Three bosons in a harmonic trap with a dimple, in one dimension

Three bosons (ħ = m = 1) move in the continuum on the whole line, in the potential v(x) = 0.125x² − 2 exp(−x²). They have the Gaussian repulsion w(r) = exp(−r²). E is the lowest level, and E′ the second level.

Bounds, including those on v, orbital energies and Onsager's cost, are rounded outwards (lower ones down, upper ones up). Tabulated gaps and the percentage recovered come from the printed numbers.

Cutting the line at ±7 with Neumann conditions can only lower E, and v ≥ 6.124 outside. With one, two or three particles out there, their repulsion dropped and the rest bounded as below, the energy is at least −1.671 + 6.124 = 4.453, −1.140 + 2 × 6.124 = 11.108 or 3 × 6.124 = 18.372. So a lower bound for |x| < 7 holds on the whole line, up to 4.453.

Inside the cuts, orbitals 1 to 7 have energies of at least −1.140, 0.205, 0.941, 1.467, 2.003, 2.524, 3.040. Dropping w gives E ≥ −3 × 1.140 = −3.420.

Onsager: w is positive definite, so the three particles with countercharges 0.9, 0.9 and 0.9 at −0.75, 0 and 0.75 have energy ≥ 0, self-terms included. In place of their repulsion, v gains 0.9w(|x + 0.75|) + 0.9w(|x|) + 0.9w(|x − 0.75|), at a cost of ½(3 + 0.9² + 0.9² + 0.9²)w(0) + 1.62w(0.75) + 0.81w(1.5) ≤ 3.724. The new levels inside the cuts give E ≥ 3 × 0.462 − 3.724 = −2.338, recovering 62% of w's effect (about 1.75).

A preliminary trial state gives E ≤ −1.66. Bazley's inequality w ≥ P[P(w + c)⁻¹P]⁻¹P − c holds for any projection P and shift c > 0. If P keeps the orbital products with energy under the cutoff −1.66 + 3c, all others stay at or above −1.66, and a finite matrix gives the bound. Projected singly, the pairs in the orbitals (1,1,1), even or odd under exchange, would trade means for harmonic means:
pair | number | ⟨w⟩ | 1/⟨1/(w + 0.1)⟩ − 0.1
(1,1) even | 3 | 0.645 | 0.408
First order is about −3.420 + 3 × 0.645 ≈ −1.485. The cutoff −1.36 keeps two states and gives −2.194. The best trial state's main configurations in the first eight orbitals have these uncertified weights.
orbitals | energy | in that matrix's lowest state | in the best trial state
(1,1,1) | −3 × 1.140 = −3.420 | 1.0000 | 0.9056
(1,1,3) | −2 × 1.140 + 0.941 = −1.339 | left out | 0.0716
(1,2,2) | −1.140 + 2 × 0.205 = −0.730 | left out | 0.0164
(1,1,5) | −2 × 1.140 + 2.003 = −0.277 | left out | 0.0040
(1,2,4) | −1.140 + 0.205 + 1.467 = 0.532 | left out | 0.0010
(1,1,7) | −2 × 1.140 + 3.040 = 0.760 | left out | 0.0005
all others | – | under 0.0005 | 0.0009

Rayleigh–Ritz with walls at ±7 gives upper bounds, and gaps are relative to w's effect, 1.75.
c | cutoff | Neumann states | lower | upper | gap | time
0.1 | −1.36 | 2 | −2.20 | −1.48 | 41% | 30 ms
0.5 | −0.16 | 6 | −1.753 | −1.655 | 5.6% | 30 ms
1 | 1.34 | 15 | −1.694 | −1.660 | 1.9% | 30 ms
2 | 4.34 | 60 | −1.6679 | −1.6642 | 0.21% | 40 ms
3 | 7.34 | 174 | −1.66549 | −1.66496 | 0.030% | 60 ms
7 | 19.34 | 1420 | −1.6650988 | −1.6650953 | 0.00020% | 1.4 s
At the fixed cutoff 7.34, c = 0.15 gives −1.67064, c = 1.5 gives −1.66595, c = 3 gives −1.66549 and c = 3.3 gives only the omitted states' 7.34 − 3 × 3.3 = −2.56. Altogether −1.6650988 ≤ E ≤ −1.6650953. Even without w, the enclosures of the orbital energies would leave a gap of 2.4×10⁻⁶.

The same method encloses the other states.
state | bound without w (inside the cuts) | main orbitals and weight | lower | upper | minus E
second level | −2.075 | (1,1,2), 77% | −0.6663398 | −0.6663358 | [0.9987555, 0.9987630]
third level | −1.339 | (1,1,3), 80% | −0.338257 | −0.338225 | [1.3268383, 1.3268738]

Other repulsions give:
w | E | E′ − E
0.1 exp(−r²) | [−3.22600, −3.22599] | [1.32066, 1.32068]
0.25 exp(−r²) | [−2.94413, −2.94411] | [1.28026, 1.28030]
0.5 exp(−r²) | [−2.49185, −2.49182] | [1.20033, 1.20060]
1.5 exp(−r²) | [−0.96372, −0.96317] | [0.78271, 0.78382]